A four-state model of the C1–N5 spin correlation in the triaminocyclopropenyl cation, bounded by hand

The triaminocyclopropenyl cation, C₃H₆N₃⁺, is the planar ring C(NH₂)–C(NH₂)–C(NH₂), numbered 1 to 3 in that order, with N4 on C1, N5 on C2 and N6 on C3. The ring atoms lie on a circle in the yz plane, with z pointing from its centre to C1 and numbers increasing from +z towards +y, and outside bonds are radial (120° angles within substituents). Its bonds, and their symmetric copies, are C1–C2 = 1.39, C1–N4 = 1.33 and N–H = 1.01 Å. Take the Coulomb Hamiltonian Ĥ of 8 π electrons (36 more are frozen) in 6 orbitals: π₁² π₂² π₃² π₄² of Hartree–Fock (RHF) in cc-pVDZ, and the 2 virtual π combinations closest to the STO-3G space. A is the C1–N5 spin correlation, the scalar product of the π spins on the two atoms, averaged over its C₂v images. Atomic orbitals are the valence STO-3G functions, projected on the active orbitals and Löwdin-orthogonalized.

Keep only the RHF determinant Φ and the normalized parts π₄² → π₅² of ĤΦ, π₄ → π₆ of AΦ and π₄² → π₆² of ĤΦ. In that order, rounding defines a finite model. With rows separated by semicolons, the energy above Φ's, in 0.01 Eh, is
H = [0, 6, 0, 6; 6, 86, 8, 6; 0, 8, 42, −8; 6, 6, −8, 86],
and A = −0.02285 + 0.001B, with
B = [0, 0, 40, 28; 0, 22, 0, 0; 40, 0, −49, −50; 28, 0, −50, −12].
Enclose ⟨B⟩ in the lowest eigenvector ψ of H, whose eigenvalue is E₀. Bounds are rounded outwards.

The bounds on s² and 2sΔ, and the second proof's energy U, are rounded up before they are used. Widths and the percentage come from the printed numbers.

Without its first row and column, H has Gershgorin discs that start at 86 − 8 − 6 = 72, 42 − 8 − 8 = 26 and 86 − 6 − 8 = 72. By interlacing, its second eigenvalue is at least β = 26. The discs of B give −139 ≤ B ≤ 68. A trial vector with mean energy U and variance σ² is within an angle of ψ whose sine s obeys s² ≤ σ²/(σ² + (β − U)²). If B has mean b and variance Δ² in it, splitting ψ along and across it gives b − 2sΔ − s²(b + 139) ≤ ⟨B⟩ ≤ b + 2sΔ + s²(68 − b).

Φ itself has U = b = 0, σ² = 6² + 6² = 72 and Δ² = 40² + 28² = 2384. So s² ≤ 72/(72 + 26²) ≈ 0.0963, 2sΔ ≤ 30.4, and ⟨B⟩ lies in [−44, 37].

First-order perturbation theory gives (1, −6/86, 0/42, −6/86), and 20 times that rounds to v = (20, −1, 0, −1). Then v·v = 402, Hv = (−12, 28, 0, 28) and Bv = (−28, −22, 850, 572), so U = −296/402 ≈ −0.73632, σ² = 1712/402 − U² ≈ 3.7165, b = −1110/402 ≈ −2.761 and Δ² = 1050952/402 − b² ≈ 2607. So s² ≤ 3.7165/(3.7165 + 26.736²) ≈ 0.00518, 2sΔ ≤ 7.35, and ⟨B⟩ lies in [−11, 5].

Correcting each entry but the first by its residual over H_ii − U gives (20, −1 − 27.3/86.7, 0/42.7, −1 − 27.3/86.7), and 5 times that rounds to v = (100, −7, 0, −7). Then v·v = 10098, Hv = (−84, −44, 0, −44) and Bv = (−196, −154, 4350, 2884), so U = −7784/10098 ≈ −0.770846, σ² = 10928/10098 − U² ≈ 0.48799, b = −38710/10098 ≈ −3.833 and Δ² = 27302088/10098 − b² ≈ 2689. So s² ≤ 0.48799/(0.48799 + 26.771²) ≈ 0.000681, 2sΔ ≤ 2.71, and ⟨B⟩ lies in [−6.7, −1.0].

A second proof needs no gap. If H + λB − L is positive, its mean in ψ gives λ⟨B⟩ ≥ L − E₀ ≥ L − U, with U = −0.7708 from the last v. Each L is just under the lowest eigenvalue of H + λB, found numerically, at the best of 12 round λ of each sign. For λ = 0.01 and L = −0.8178 that matrix is [0.8178, 6, 0.4, 6.28; 6, 87.0378, 8, 6; 0.4, 8, 42.3278, −8.5; 6.28, 6, −8.5, 86.6978]. Eliminating from the last row up, exactly but shown rounded, leaves [0.3629, 5.56539, 1.0157; 5.56539, 86.62256, 8.58825; 1.0157, 8.58825, 41.49445], then [0.33804, 5.35516; 5.35516, 84.84502], and finally 0.33804 − 5.35516²/84.84502 ≈ 4×10⁻⁵. All pivots are positive, so ⟨B⟩ ≥ (−0.8178 + 0.7708)/0.01 = −4.7.

For λ = −0.01 and L = −0.7466 that matrix is [0.7466, 6, −0.4, 5.72; 6, 86.5266, 8, 6; −0.4, 8, 43.2366, −7.5; 5.72, 6, −7.5, 86.8666]. Eliminating from the last row up, exactly but shown rounded, leaves [0.36995, 5.60491, 0.09386; 5.60491, 86.11217, 8.51804; 0.09386, 8.51804, 42.58906], then [0.36974, 5.58614; 5.58614, 84.40852], and finally 0.36974 − 5.58614²/84.40852 ≈ 5×10⁻⁵. All pivots are positive, so ⟨B⟩ ≤ (−0.7466 + 0.7708)/(−0.01) = −2.42.

The second proof's interval is 2.5 times narrower than the first proof's best. Together they put ⟨B⟩ in [−4.7, −2.42], and this model's ⟨A⟩ in [−0.02755, −0.02527]. Diagonalization (uncertified) gives E₀ = −0.7761, a second eigenvalue of 38.9 against β = 26, and ⟨B⟩ = −3.550, of whose size the width is 64%. With all ¹A₁ states of these orbitals, ⟨A⟩ would be −0.0268; the bounds cover neither the truncation nor the rounding.